TM gap above band 8 of a centred rectangular photonic crystal of round rods, with plane group cm

Light in the plane of an infinite crystal obeys −∇²E = (2πν)² εE, for the field perpendicular to the plane, where ν is 1 over the vacuum wavelength. The cell is spanned by perpendicular vectors of lengths 1 and 1.5, with the extra translation (1/2, 1/2). With centres in fractional coordinates, ε = 9 in discs of radius 0.13 centred at (1/4, 0.2) and (1/4, 0.7); ε = 9 in a disc of radius 0.06 centred at (0, 0.9); and ε = 1 elsewhere. Bound max ν₈(k) and min ν₉(k) over the Brillouin zone.

Bounds, including that on |k|, are rounded outwards (lower ones down, upper ones up). So are the percentages that bound gap/midgap, which come from the printed bounds on ν.

Wave vectors are listed in the reciprocal basis, so exp(2πi G·r) is periodic for integers G = (h, j) with h + j even, and |G|² = h² + (4/9)j². The discs fill f = 4×π×0.13²/1.5 ≈ 0.1416 and 2×π×0.06²/1.5 ≈ 0.01508 of the cell. So ε has mean 2.253 and Fourier coefficients 8 × Σ f F S, where F = 2J₁(x)/x at x = 2π|G| × radius, and S is the mean of exp(−2πi G·r) over the centres. These are the first few, with each entry calculated from unrounded values:

G | G² | x | F | S | coefficient
(1, 1) | 13/9 | 0.98, 0.45 | 0.884, 0.975 | 0, 0.809 + 0.588i | 0.095 + 0.069i
(0, 2) | 16/9 | 1.09, 0.50 | 0.859, 0.969 | −0.809 − 0.588i, 0.309 + 0.951i | −0.751 − 0.461i
(2, 0) | 4 | 1.63, 0.75 | 0.702, 0.931 | −1, 1 | −0.682
(1, 3) | 5 | 1.83, 0.84 | 0.637, 0.914 | 0, −0.309 + 0.951i | −0.034 + 0.105i
(2, 2) | 52/9 | 1.96, 0.91 | 0.590, 0.901 | 0.809 + 0.588i, 0.309 + 0.951i | 0.574 + 0.496i
(0, 4) | 64/9 | 2.18, 1.01 | 0.513, 0.879 | 0.309 + 0.951i, −0.809 + 0.588i | 0.094 + 0.615i
(3, 1) | 85/9 | 2.51, 1.16 | 0.394, 0.841 | 0, 0.809 + 0.588i | 0.082 + 0.060i

Write [g] for a function's matrix in the kept plane waves. Ritz's method, with [ε], gives upper bounds. By Cauchy–Schwarz, multiplication by a positive g is at least the operator that is [1/g]⁻¹ on those waves and 0 on the rest. Apply that to g = c − ε, with a constant c > 9. The omitted waves then decouple and see ε = c. So replacing [ε] by c − [1/g]⁻¹ gives lower bounds, so long as each omitted wave has |k + G|² ≥ cν².

Symmetry and time reversal leave 1/4 of the zone, a quadrilateral with corners Γ = (0, 0), (0, 1), (13/18, 0) and (5/18, 1). There |k| ≤ 0.7223, so c = (least omitted |G| − 0.7223)²/1.49², rounded down, serves up to ν = 1.49. Where a coarse search puts the edges:

waves | next G² | c | ν₈ at (0, 1) | ν₉ at (0, 1) | time
17 | 64/9 | 1.7 | ≤ 1.304, no lower bound | ≤ 1.370, no lower bound | 3 ms
43 | 20 | 6.33 | ≤ 1.237, no lower bound | ≤ 1.274, no lower bound | 5 ms
133 | 541/9 | 22.2 | [1.1820, 1.1915] | [1.238, 1.250] | 49 ms
347 | 149 | 59.4 | [1.1883, 1.1901] | [1.2459, 1.2478] | 0.6 s

With 347 waves, the symmetry points and corners have:

k | vacuum ν² | ν₈ | ν₉
Γ | 0, 13/9 (×4), 16/9 (×2), 4 (×2) | [1.024, 1.029] | [1.390, 1.395]
(1/2, 1/2) | 13/36 (×2), 5/4 (×2), 85/36 (×2), 109/36 (×2), 13/4 (×2) | [1.109, 1.112] | [1.312, 1.315]
(0, 1) | 4/9 (×2), 1 (×2), 25/9 (×4), 4 (×2) | [1.188, 1.191] | [1.245, 1.248]
(13/18, 0) | 0.52 (×3), 1.63, 2.30 (×2), 3.41 (×4) | [1.139, 1.142] | [1.279, 1.282]

The quadratic form is convex in k. So on a triangle, the top Ritz value in the centre's eight lowest states is greatest at a corner, and bounds ν₈ from above. Five triangles give ν₈ ≤ 1.2283:

corners | its ν there
Γ, (0, 1/2), (5/36, 1/2) | 1.0334, 1.1052, 1.1145
Γ, (1/2, 1/2), (5/18, 1) | 1.1239, 1.1344, 1.2214
Γ, (13/18, 0), (1/2, 1/2) | 1.1033, 1.1699, 1.1531
(0, 1/2), (0, 1), (5/36, 1/2) | 1.1090, 1.2283, 1.1112
(5/36, 1/2), (0, 1), (5/18, 1) | 1.1474, 1.2139, 1.1684

For ν₉, take the lower-bound form, replace it by its tangent in k at the centre, and add a large penalty, of rank eight, on its own eight lowest states there. The least eigenvalue is then at most ν₉², and concave in k, so it's least at a corner. Five triangles give ν₉ ≥ 1.2088:

corners | its ν there
Γ, (0, 1/2), (5/36, 1/2) | 1.3765, 1.2996, 1.2927
Γ, (1/2, 1/2), (5/18, 1) | 1.2767, 1.2836, 1.2088
Γ, (13/18, 0), (1/2, 1/2) | 1.2717, 1.2423, 1.2741
(0, 1/2), (0, 1), (5/36, 1/2) | 1.2964, 1.2135, 1.2929
(5/36, 1/2), (0, 1), (5/18, 1) | 1.2688, 1.2181, 1.2526

Now bisect the worst cell repeatedly, each half keeping its parent's bound if that is better.

triangles | max ν₈ ≤ | min ν₉ ≥ | gap/midgap ≥ | time
2 + 2 | 1.2476 | 1.1739 | not proved | 0.7 s
5 + 5 | 1.2283 | 1.2088 | not proved | 2.3 s
20 + 20 | 1.1909 | 1.2445 | 4.4% | 8.1 s
80 + 80 | 1.1901 | 1.2459 | 4.5% | 34 s

So 1.1901 < ν < 1.2459 has no TM mode. Conversely ν₈ ≥ 1.1883 at (0, 1) and ν₉ ≤ 1.2478 there too, which encloses both edges and limits the ratio to 4.9%. Before rounding, the cutoff's uncertainty in those two levels makes up nearly all of the enclosures' combined width. Those two Ritz states hold 54% and 28% of their electric energy where ε = 9.

TE modes fill this gap: band 7 runs from below 1.147 at Γ to above 1.325 at (1/2, 1/2).

With 149 waves and other sizes:

radius | max ν₈ | min ν₉
0.115, 0.045 | [1.219, 1.246] | [1.268, 1.278]
0.125, 0.055 | [1.188, 1.207] | [1.245, 1.262]
0.135, 0.065 | [1.166, 1.180] | [1.210, 1.234]
0.145, 0.075 | [1.149, 1.161] | [1.164, 1.193]

Raising ε anywhere lowers every frequency, so 1.207 < ν < 1.21 stays free of TM modes even if each radius errs independently by up to 0.005.